Bound states of a network with four attractive vertices and four leads

The wires are AB, AE, AF, BC, BE, CD, CF, DJ, EG, FI, GH, GJ, HI of length 1. Half-infinite leads start at F, G, H and J. A continuous ψ has the energy ∫ψ′² + Σαψ(vertex)², with α = −1 at A and C; α = −1/2 at D and G; α = 0 at B, E, F, H and J; α = 1 at I. Count the levels λ = −κ² below the continuum, and bound them.

Bounds on λ and κ are rounded outwards (lower ones down, upper ones up), and for the supersolution κ coth κℓ is rounded down and κ/sinh κℓ up. Percentages and factors come from the printed bounds, and are rounded up.

For given vertex values, named after the vertices, the least energy is approached with ψ linear on the wires and nearly constant on the leads:

2A² + 3B² + 2C² + 3D²/2 + 3E² + 3F² + 5G²/2 + 2H² + 3I² + 2J² − 2AB − 2AE − 2AF − 2BC − 2BE − 2CD − 2CF − 2DJ − 2EG − 2FI − 2GH − 2GJ − 2HI
= (3/2)(D − 2C/3 − 2J/3)² + 2(H − G/2 − I/2)² + (5/2)(I − 2F/5 − G/5)² + (4/3)(J − C/2 − 3G/4)² + 2(A − B/2 − E/2 − F/2)² + (5/2)(B − 2C/5 − 3E/5 − F/5)² + (3/5)(C − E − 2F − 5G/6)² + (E − 2F − 3G/2)² − (22/5)(F + 21G/22)² + (329/132)G².

With one negative square, there is exactly one negative level.

Cutting every wire at its midpoint lowers all levels, and forcing ψ = 0 at a vertex's neighbours raises the lowest. Either way, each attractive vertex is left at the centre of a star, whose κ solves one equation.

vertex | cut star | pinned star
A, C | κ[3 tanh(κ/2)] = 1, κ ≤ 0.84 | unbound: Σ1/ℓ = 3 ≥ 1
D | κ[2 tanh(κ/2)] = 1/2, κ ≤ 0.723 | unbound: Σ1/ℓ = 2 ≥ 1/2
G | κ[1 + 3 tanh(κ/2)] = 1/2, κ ≤ 0.335 | unbound: Σ1/ℓ = 3 ≥ 1/2

So λ₁ ≥ −0.706. No pinned star binds, though the network does.

For given vertex values, the least energy plus κ²∫ψ² is a quadratic form. Its matrix Q has the diagonal α + κ×(leads) + Σκ coth κℓ and the off-diagonals −κ/sinh κℓ. At κ = 0.44, (κ coth κℓ, κ/sinh κℓ) is (1.063, 0.969) for ℓ = 1. Rounded down and applied to (89, 77, 100, 90, 64, 58, 44, 27, 27, 51), Q gives

A: 2.189×89 − 0.969×(77 + 64 + 58) = 1.99
B: 3.189×77 − 0.969×(89 + 100 + 64) = 0.396
C: 2.189×100 − 0.969×(77 + 90 + 58) = 0.875
D: 1.626×90 − 0.969×(100 + 51) = 0.021
E: 3.189×64 − 0.969×(89 + 77 + 44) = 0.606
F: 3.629×58 − 0.969×(89 + 100 + 27) = 1.178
G: 3.129×44 − 0.969×(64 + 27 + 51) = 0.078
H: 2.566×27 − 0.969×(44 + 27) = 0.483
I: 3.126×27 − 0.969×(58 + 27) = 2.037
J: 2.566×51 − 0.969×(90 + 44) = 1.02

Such a positive vector with no negative row (a supersolution) makes Q positive semidefinite, so λ₁ ≥ −0.1936. In general Q has one negative pivot for each level below −κ². Take the pivots from A to J.

At κ = 0.429 they are 2.18, 2.75, 1.84, 1.11, 1.84, 1.47, 2.38, 2.15, 1.83, 0.0075, and at 0.428 the negative one is J's −0.015, so −0.18405 ≤ λ₁ ≤ −0.18318.

Against that upper bound, κ² of the deepest cut star overstates the binding energy by at most a factor of 3.9, and the supersolution, with κ set just above the numerical ground state's, overstates it by at most 5.7%.

With R the inverse of the zero-energy form's matrix, changing one α by −1/Rᵥᵥ makes that form singular, and a level passes through zero.

vertex | α | Rᵥᵥ | the count becomes
A | −1 | 129/658 | 2 for α < −787/129 ≈ −6.10
B | 0 | 31/658 | 2 for α < −658/31 ≈ −21.2
C | −1 | −4/47 | 0 for α ≥ 43/4
D | −1/2 | 138/329 | 2 for α < −199/69 ≈ −2.88
E | 0 | 52/329 | 2 for α < −329/52 ≈ −6.33
F | 0 | 13/94 | 2 for α < −94/13 ≈ −7.23
G | −1/2 | 132/329 | 2 for α < −395/132 ≈ −2.99
H | 0 | 433/658 | 2 for α < −658/433 ≈ −1.52
I | 1 | 124/329 | 2 for α < −205/124 ≈ −1.65
J | 0 | 167/329 | 2 for α < −329/167 ≈ −1.97